3-state Potts model on the centred rectangular lattice, with J₁, J₃ and J₄

The infinite centred rectangular lattice consists of the integer points (x, y) with x + y even, with metric R² = x² + 2y². Each site has one of 3 colours s, and H = Σ J δ(sᵢ, sⱼ), counting each pair once, with couplings labelled by symmetry class.

class | R² | example | pairs per site
1 | 3 | (0,0) to (1,1) | 2
3 | 8 | (0,0) to (0,2) | 1
4 | 11 | (0,0) to (3,1) | 2

Bound the ground-state energy per site, E₀, for (J₁, J₃, J₄) = (−4, 1, 2), (5, 5, −3), (−3, 2, 2) and (12, 3, −1).

With spatial averages P = ⟨δ(sᵢ, sⱼ)⟩, the energy per site is E = 2J₁P₁ + J₃P₃ + 2J₄P₄. An inequality that holds in every state of a small cluster can be averaged over all the cluster's symmetry images. That makes it a linear constraint on these moments in any configuration, periodic or not. Below, a, b, c, … are the values on a cluster's sites, in order, and brackets give the classes of their pairs. Each step adds a constraint that the last optimum violates, and minimizes E again. The steps were picked from a wider search, with the final certificate known.

For (−4, 1, 2), E = −8P₁ + P₃ + 4P₄. Term by term, E ≥ −8 at the moments (P₁, P₃, P₄) = (1, 0, 0).
On the triangle a (0,0), b (1,1), c (0,2) [ab, bc in class 1; ac in 3], weights 1, −1, 1 give ⟨Σ N²⟩ = 3 − 4P₁ + 2P₃ ≥ 1, or L₁ = 1 − 2P₁ + P₃ ≥ 0. Here N is the total weight of the sites of one colour, and 3 integers with a given sum have the least Σ N² when as equal as possible. It was −1 at the last optimum; now linear programming gives E ≥ −7 at (1, 1, 0).
On the parallelogram a (2,0), b (1,1), c (0,0), d (−1,1) [ab, bc, cd in 1; da in 4], one of a = b, b = c, c = d, d ≠ a must fail. Their failure rates obey 3(1 − P₁) + (P₄) ≥ 1, or L₂ = 2 − 3P₁ + P₄ ≥ 0. It was −1; now E ≥ −5 at (2/3, 1/3, 0).
On a (1,−1), b (−2,0), c (0,0), d (2,0), e (1,1), with [ab] for δ(a, b), add these lines, whose means follow the arrows:
  −([ad] + [de]) − 2([ac] + [ce]) → −6P₁
  [ae] → P₃
  2([ab] + [be]) → 4P₄
  2[cd] − 2[bc] → 0, in a further class 2, with R² = 4
Over 3⁵ states the least sum is −3, so L₃ = 3 − 6P₁ + P₃ + 4P₄ ≥ 0. It was −2/3; now E ≥ −9/2 at (3/4, 1/2, 1/4).
The certificate is E + 9/2 = (1/4)L₁ + L₂ + (3/4)L₃, in which no term is negative. From above, a search of periodic cells suggests colour 1 where x − y ≡ 0, 2 mod 8; otherwise colour 2 (4-site cell). Per cell 6 of 8, 2 of 4 and 2 of 8 pairs are alike, which matches the optimum, so E₀ = −9/2.
Relative to the ordering energy (a uniformly random configuration’s energy minus this one’s), −1 + 9/2 = 7/2, the gap went 100%, 71%, 14%, 0, and dropping one constraint reopens it to 4.8% (L₁), 14% (L₂) or 14% (L₃). For general couplings the multipliers are (3J₃ − J₁ − 3J₄)/4 on L₁, −J₁ − J₃ − J₄ on L₂ and (J₁ + J₃ + 3J₄)/4 on L₃. Varying J₃ alone, the proof holds for 2/3 ≤ J₃ ≤ 2. Below 2/3 the structure is beaten by colour 1 where x ≡ 0, 1, 2 mod 6; otherwise colour 2 (6-site cell), with moments (2/3, 1, 0). Above 2 it is beaten by colour 1 where x − y ≡ 0 mod 3; colour 2 for 2; otherwise colour 3 (3-site cell), with moments (1/2, 0, 0).

For (5, 5, −3), E = 10P₁ + 5P₃ − 6P₄. With L₁ to L₃, E ≥ −6 at (0, 0, 1).
On (0,0), (3,1), (0,2) [ac in 3; ab, bc in 4], weights 1, −1, 1 give ⟨Σ N²⟩ = 3 + 2P₃ − 4P₄ ≥ 1, or L₄ = 1 + P₃ − 2P₄ ≥ 0. It was −1; now E ≥ −3 at (0, 0, 1/2).
On a (0,0), b (2,0), c (−1,1), d (1,1), e (0,2), f (1,3) [ac, ad, bd, ce, de, ef in 1; ab, cd in 2; ae, df in 3; bc in 4; be, cf in a further class 5, with R² = 12; af, bf in a further class 7, with R² = 19], weights 1, −1, 1, 1, 1, 1 give ⟨Σ N²⟩ = 6 + 8P₁ + 4P₃ − 2P₄ ≥ 4+1+1, or L₅ = 4P₁ + 2P₃ − P₄ ≥ 0. It was −1/2; now E ≥ −7/3 at (0, 1/3, 2/3).
On the sites of L₃, add:
  2([ac] + [ce]) + [ad] + [de] → 6P₁
  2[ae] → 2P₃
  −([ab] + [be]) → −2P₄
  [cd] − [bc] → 0, in class 2
Over 3⁵ states the least sum is 0, so L₆ = 3P₁ + P₃ − P₄ ≥ 0. It was −1/3; now E ≥ −4/3 at (1/6, 0, 1/2).
The certificate is E + 4/3 = (4/3)L₄ + (10/3)L₆ + (1/3)P₃. Take colour 1 where x + 3y ≡ 0, 1, 2 mod 9; colour 2 for 3, 4, 5; otherwise colour 3 (9-site cell). Per cell 3 of 18, 0 of 9 and 9 of 18 pairs are alike, which matches the optimum, so E₀ = −4/3.
Relative to the ordering energy, 3 + 4/3 = 13/3, the gap went 108%, 38%, 23%, 0, and dropping one constraint reopens it to 31% (L₄) or 23% (L₆). The simpler choice of colour 1 where x ≡ 0 mod 3; colour 2 for 1; otherwise colour 3 (3-site cell) has moments (0, 1, 1), so the certificate's nonzero term is P₃ = 1, and it lies (1/3)·1 = 1/3 above the lower bound.

For (−3, 2, 2), E = −6P₁ + 2P₃ + 4P₄. With L₁ to L₆, E ≥ −3 at (1/2, 0, 0).
The certificate is E + 3 = (3/2)L₁ + (1/2)L₃ + 2P₄. Take colour 1 where x − y ≡ 0 mod 3; colour 2 for 2; otherwise colour 3 (3-site cell). Per cell 3 of 6, 0 of 3 and 0 of 6 pairs are alike, which matches the optimum, so E₀ = −3.
Relative to the ordering energy, 3, dropping one constraint reopens the gap to 11% (L₃). Dropping just L₁ costs nothing. As P₃ = (3/2)L₁ − (1/2)L₃ + 2P₄, and P₃ ≥ 0 always, any configuration within ε of E₀ has 0 ≤ P₃ ≤ ε.

For (12, 3, −1), E = 24P₁ + 3P₃ − 2P₄. With L₁ to L₆, E ≥ 0 at (0, 0, 0).
The certificate is E = 2L₆ + 18P₁ + P₃. Take colour 1 where y ≡ 0 mod 3; colour 2 for 1; otherwise colour 3 (3-site cell). Per cell 0 of 6, 0 of 3 and 0 of 6 pairs are alike, which matches the optimum, so E₀ = 0.
Relative to the ordering energy, 25/3, dropping one constraint reopens the gap to 4.0% (L₆). For general couplings the multipliers are −2J₄ on L₆, 2J₁ + 6J₄ on P₁ and J₃ + 2J₄ on P₃. Varying J₄ alone, the proof holds for −3/2 ≤ J₄ ≤ 0. Below −3/2 the structure is beaten by colour 1 where x ≡ 0 mod 3; colour 2 for 1; otherwise colour 3 (3-site cell), with moments (0, 1, 1).

The searches whose results were kept took 0.07 s, with candidate clusters and inequalities already listed.